Rydberg blockade on a 24-site patch of the kagome lattice, at detuning Δ = 4

24 atoms sit on a triangular grid of spacing 1 (dots are empty):
 1   2   3   4   .
   5   .   6   .
 7   8   9  10  11
   .  12   .  13
14  15  16  17  18
  19   .  20   .
21  22  23  24   .
A radius of 2.3 blockades 108 pairs. No such pair may be doubly excited. In units of half the Rabi frequency, H = −Σ σˣᵢ − Δk on the allowed configurations, where k counts excited atoms and Δ = 4. Bound the lowest energy E₀.

Bounds, including those on Hψ/ψ, ⟨k⟩ and the cliques' levels, are rounded outwards (lower ones down, upper ones up). Widths come from the printed bounds.

Keeping the blockade only inside the cliques {1,2,5,7,8}, {3,4,6,9,10}, {11,13,18}, {12}, {14,15,19,21,22}, {16,17,20,23,24} enlarges the space, which can only lower the energy. Each clique is then a superatom whose drive grows as √size, with lowest level −(4 + √(16 + 4×5))/2 = −5, −(4 + √(16 + 4×3))/2 > −4.646 and −(4 + √(16 + 4×1))/2 > −4.237, so E₀ ≥ −4×5 − 4.646 − 4.237 = −28.883.

Off-diagonal elements are ≤ 0, so E₀ ≥ min Hψ/ψ for any ψ > 0 (Barta). The N(k) configurations with k excitations leave at most F(k) atoms free to be excited. Take ψ = 1.03ᵏ. Then Hψ/ψ (last column) is lowest for an excited set that leaves the most free:
k | N | such a set | its free atoms | F | −k/1.03 − 4k − 1.03F ≥
0 | 1 | {} | {1…24} | 24 | −24.72
1 | 24 | {1} | {4,6,9…24} | 18 | −23.52
2 | 168 | {1,4} | {12…24} | 13 | −23.34
3 | 399 | {4,13,24} | {1,5,7,8,14,15,19,21} | 8 | −23.16
4 | 277 | {1,4,13,24} | {14,15,19,21} | 4 | −24.01
5 | 31 | {1,4,12,18,21} | {} | 0 | −24.86
So this ψ gives E₀ ≥ −24.86. From above, ψ = 6ᵏ weights the rows by N×36ᵏ, mostly k = 4 (19.7%) and k = 5 (79.5%). The unrounded weights give ⟨k⟩ ≥ 4.7866, so E₀ ≤ −(4 + 2/6)⟨k⟩ ≤ −20.74.

Now let ψ be any function of k. Barta gives E₀ ≥ −24.18 if every ratio r(k) = ψ(k+1)/ψ(k) has F(k)r(k) ≤ 24.18 − 4k − k/r(k−1). Rounding each down:
  r(0) = 24.18/24 → 1.007
  r(1) = (24.18 − 4 − 1/1.007)/18 → 1.065
  r(2) = (24.18 − 8 − 2/1.065)/13 → 1.1
  r(3) = (24.18 − 12 − 3/1.1)/8 → 1.181
  r(4) = (24.18 − 16 − 4/1.181)/4 → 1.198
and finally 24.18 − 20 − 5/1.198 ≈ 0.0064 ≥ 0. This is a tridiagonal eigenproblem with squared off-diagonals (k+1)F(k) = 24, 36, 39, 32, 20. Rayleigh's upper bound replaces F(k) by its mean (k+1)N(k+1)/N(k), giving 24, 2²×168/24 ≈ 28.0, 3²×399/168 ≈ 21.4, 4²×277/399 ≈ 11.1, 5²×31/277 ≈ 2.80.

Or each excited atom brings its own factor:
atoms | neighbours | factor | true occupation ≈
1, 21 | 1: {2,3,5,7,8} | 1.38 | 0.34
4, 24 | 4: {2,3,6,9,10,11} | 1.48 | 0.92
11, 18 | 11: {4,6,9,10,13,17,18} | 1.38 | 0.01
2, 22 | 2: {1,3…9} | 0.77 | 0.001
3, 23 | 3: {1,2,4,5,6,8,9,10} | 1.16 | 0.02
5, 19 | 5: {1,2,3,6,7,8,9,12} | 0.9 | 0.30
7, 14 | 7: {1,2,5,8,9,12,14,15} | 1.18 | 0.13
13 | 13: {6,9,10,11,12,16,17,18,20} | 1.27 | 0.92
6, 20 | 6: {2,3,4,5,8…13} | 0.83 | 0.0003
10, 17 | 10: {3,4,6,8,9,11,12,13,16,17,18} | 0.2 | 0.0002
8, 15 | 8: {1,2,3,5,6,7,9,10,12,14,15,16} | 0.9 | 0.10
12 | 12: {5…10,13…17,19,20} | 1.06 | 0.02
9, 16 | 9: {2…8,10,11,12,13,15,16,17} | 0.83 | 0.0003
Of the 900 configurations, none is worse than the first of these three:
  {1,4,12,18,22} excited, none free: −20 − 2/1.38 − 1/1.48 − 1/1.06 − 1/0.77 ≥ −24.368
  {3,7,11,16,21} excited, none free: −20 − 1/1.16 − 1/1.18 − 2/1.38 − 1/0.83 ≥ −24.364
  {3,7,11,20,21} excited, none free: −20 − 1/1.16 − 1/1.18 − 2/1.38 − 1/0.83 ≥ −24.364
So E₀ ≥ −24.368, against −24.86 with one factor.

Barta's and Rayleigh's bounds, each optimized separately, with parameters counted after symmetry and widths relative to the 2.2031 that driving provably gains below −20:
  ψ(k), from the two tridiagonal eigenvalues (5 parameters): [−24.1761, −20.8592], 151%
  a factor per excited atom (13 parameters): [−24.3613, −22.1512], 100%
  × a function of k (17 parameters): [−23.3599, −22.1525], 55%
  × a factor per free atom (30 parameters, 0.2 s): [−22.4519, −22.1994], 11%
  × pair factors at distance 2 in the blockade graph (84 parameters, 1 s): [−22.3042, −22.2006], 4.7%
  eigenvector (all 900 configurations): [−22.2032, −22.2031]

Eigenvectors also give E₀ ≥ −21.0718 at Δ = 3.75 and −23.3457 at 4.25. By concavity in Δ, the ground state's ⟨k⟩ lies between 4(22.2031 − 21.0718) = 4.5252 and 4(23.3457 − 22.2031) = 4.5704. So a measurement finds one of the 31 maximum independent sets with probability ≥ ⟨k⟩ − 4 ≥ 0.5252 (numerically 0.62).